15 + 6 + 2 unequal charges on the sphere S² with the inverse-cube repulsion 1/r³

23 classical particles lie on the unit sphere in ℝ³: 15 of kind A with charge q = 1, 6 of kind B with charge q = 3 and 2 of kind C with charge q = 6. A pair at chord distance r has the energy qq′ times 1/r³. Enclose the lowest total energy E₀.

Bounds are rounded outwards (lower ones down, upper ones up). Unless stated otherwise, gaps come from the printed bounds.

With t = x·y = 1 − r²/2, two unit charges have f(t) = 1/(2 − 2t)^(3/2). The zonal polynomials of S² are P₁ = t, P₂ = (3t² − 1)/2, P₃ = (5t³ − 3t)/2, P₄ = (35t⁴ − 30t² + 3)/8, … By the addition theorem, Σ_ij z_i z_j P_k(t_ij) ≥ 0 for any weights z.

First take z = q. Then any h = Σ c_k P_k ≤ f with c₁, c₂, … ≥ 0 gives E₀ ≥ [2025c₀ − 141h(1)]/2, as Σq = 45 and Σq² = 141. That is the Delsarte–Yudin problem for M = 675/47 ≈ 14.362 equal particles. If their low multipoles vanished, a particle's partners would have Σ t^j = M⟨t^j⟩ − 1, with the uniform average ⟨t^j⟩, that is −1, 3.7872, −1, 1.8723, −1, 1.0517, … The best h of degree m touches f at the nodes t of their Gauss or Radau rule, with weights w, and proves 70.5 Σ w f. The table uses the unrounded t and w.
m | t (w) | f(t) | lower bound
1 | −0.075 (13.36) | 0.3173 | 298
2 | −1 (3.27), 0.225 (10.09) | 0.1250, 0.5187 | 397
3 | −0.624 (6.41), 0.431 (6.96) | 0.1708, 0.8238 | 481
4 | −1 (1.34), −0.394 (6.38), 0.507 (5.64) | 0.1250, 0.2147, 1.022 | 514.7
5 | −0.848 (2.78), −0.247 (5.5), 0.535 (5.08) | 0.1408, 0.2539, 1.115 | 525.1

A single h touches f at the same t for all pairs, whatever their charges. Instead give pairs of the kinds a and b their own h_ab = c_ab + Σ G_k[a, b] P_k ≤ f. If the matrices G_k are positive semidefinite, each multipole term T_k = ½ Σ_ij q_i q_j G_k[a_i, a_j] P_k(t_ij) is nonnegative, and E is a constant plus Σ_pairs qq′(f − h_ab) + Σ T_k. A certificate of degree 3, checked in interval arithmetic, is
h_AA = 0.7318 + 1.546 P₁ + 1.316 P₂ + 0.881 P₃
h_AB = 0.7192 + 1.321 P₁ + 1.033 P₂ + 0.574 P₃
h_AC = 0.6777 + 1.106 P₁ + 0.776 P₂ + 0.359 P₃
h_BB = 0.6835 + 1.129 P₁ + 0.811 P₂ + 0.376 P₃
h_BC = 0.6319 + 0.945 P₁ + 0.609 P₂ + 0.234 P₃
h_CC = 0.5777 + 0.792 P₁ + 0.458 P₂ + 0.147 P₃
The G_k pass an exact positivity test, with determinants 3.0×10⁻⁷, 5.8×10⁻⁸, 1.3×10⁻⁶. The constant is qq′c_ab for each pair, less ½q² Σ_k G_k[a, a] for each particle:
E₀ ≥ 105 × 0.7318 + 270 × 0.7192 + 180 × 0.6777 + 135 × 0.6835 + 216 × 0.6319 + 36 × 0.5777 − 7.5 × 3.743 − 27 × 2.316 − 36 × 1.397 = 501.6726.

Semidefinite programs give the best certificates. The middle columns are the dual optimum's nearest shell with at least 0.05 partners, as t (partners), and are uncertified.
degree | A around A | A around B | A around C | B around B | B around C | C around C | lower bound | seconds
1 | 0.019 (14) | −0.026 (15) | −0.091 (15) | −0.074 (5) | −0.141 (6) | −0.212 (1) | 300 | 0.07
2 | 0.351 (10.31) | 0.29 (10.42) | 0.205 (13.43) | 0.223 (4.12) | 0.129 (4.62) | 0.024 (0.2) | 404 | 0.1
3 | 0.586 (7.53) | 0.51 (6.59) | 0.408 (9.26) | 0.423 (3.37) | 0.304 (2.76) | 0.16 (0.47) | 501.9 | 0.2
5 | 0.753 (4.84) | 0.659 (3.06) | 0.527 (7.97) | 0.54 (3.37) | 0.369 (1.37) | 0.125 (0.71) | 587.5 | 0.2
8 | 0.79 (2.1) | 0.692 (4.7) | 0.603 (7.3) | 0.546 (1.92) | 0.41 (0.28) | −0.149 (0.53) | 610.05 | 0.4
13 | 0.786 (2) | 0.696 (4.75) | 0.607 (7.29) | 0.571 (1.6) | −0.019 (5.36) | −0.133 (0.34) | 611.43 | 0.8
22 | 0.786 (1.98) | 0.696 (4.81) | 0.608 (7.23) | 0.571 (1.53) | 0.429 (0.09) | −0.149 (0.3) | 611.47 | 1.5

The best of 800 numerical descents (point group C1) has its nearest pairs in these ranges (up to four in a row).
pairs | t (partners) | energy of all such pairs
A around A | 0.82 to 0.73 (2.4), 0.41 to 0.12 (3.33), 0.05 to −0.74 (6.53), −0.84 to −0.97 (1.73) | 91.51
A around B | 0.73 to 0.65 (4.33), 0.3 to 0.04 (3.33), −0.17 to −0.22 (1.17), −0.31 to −0.65 (3.67) | 217.65
A around C | 0.63 to 0.59 (6.5), 0.17 to 0.08 (2.5), −0.37 (0.5), −0.43 to −0.45 (1) | 141.47
B around B | 0.59 to 0.56 (1.67), 0.17 to 0.13 (0.67), 0.07 to 0.06 (0.67), −0.05 (0.33) | 84.38
B around C | 0.46 (0.5), 0.04 to −0.13 (3.5), −0.67 (0.5), −0.88 (1) | 68.32
C around C | −0.14 (1) | 10.51
So 611.47 ≤ E₀ ≤ 613.84. Relative to the upper bound, the gap is 14% with a single h of degree 5, and with matrices 51% at degree 1, 34% at 2, 18% at 3, 4.3% at 5, 0.62% at 8, 0.39% at 13 and 0.39% at 22.

From unrounded values, the last gap comes from f − h on AA pairs (17%), f − h on AB pairs (16%), T₂ (10%), T₉ (8%) and other terms, each no larger (49% in all). In the degree-22 certificate, the top eigenvectors of G₁, G₂, …, times the charges, weight a C 3.48, 2.76, 2, 1.24, 0.48, −0.27, −0.96, −1.51 times as much as an A, against the charge ratio 6.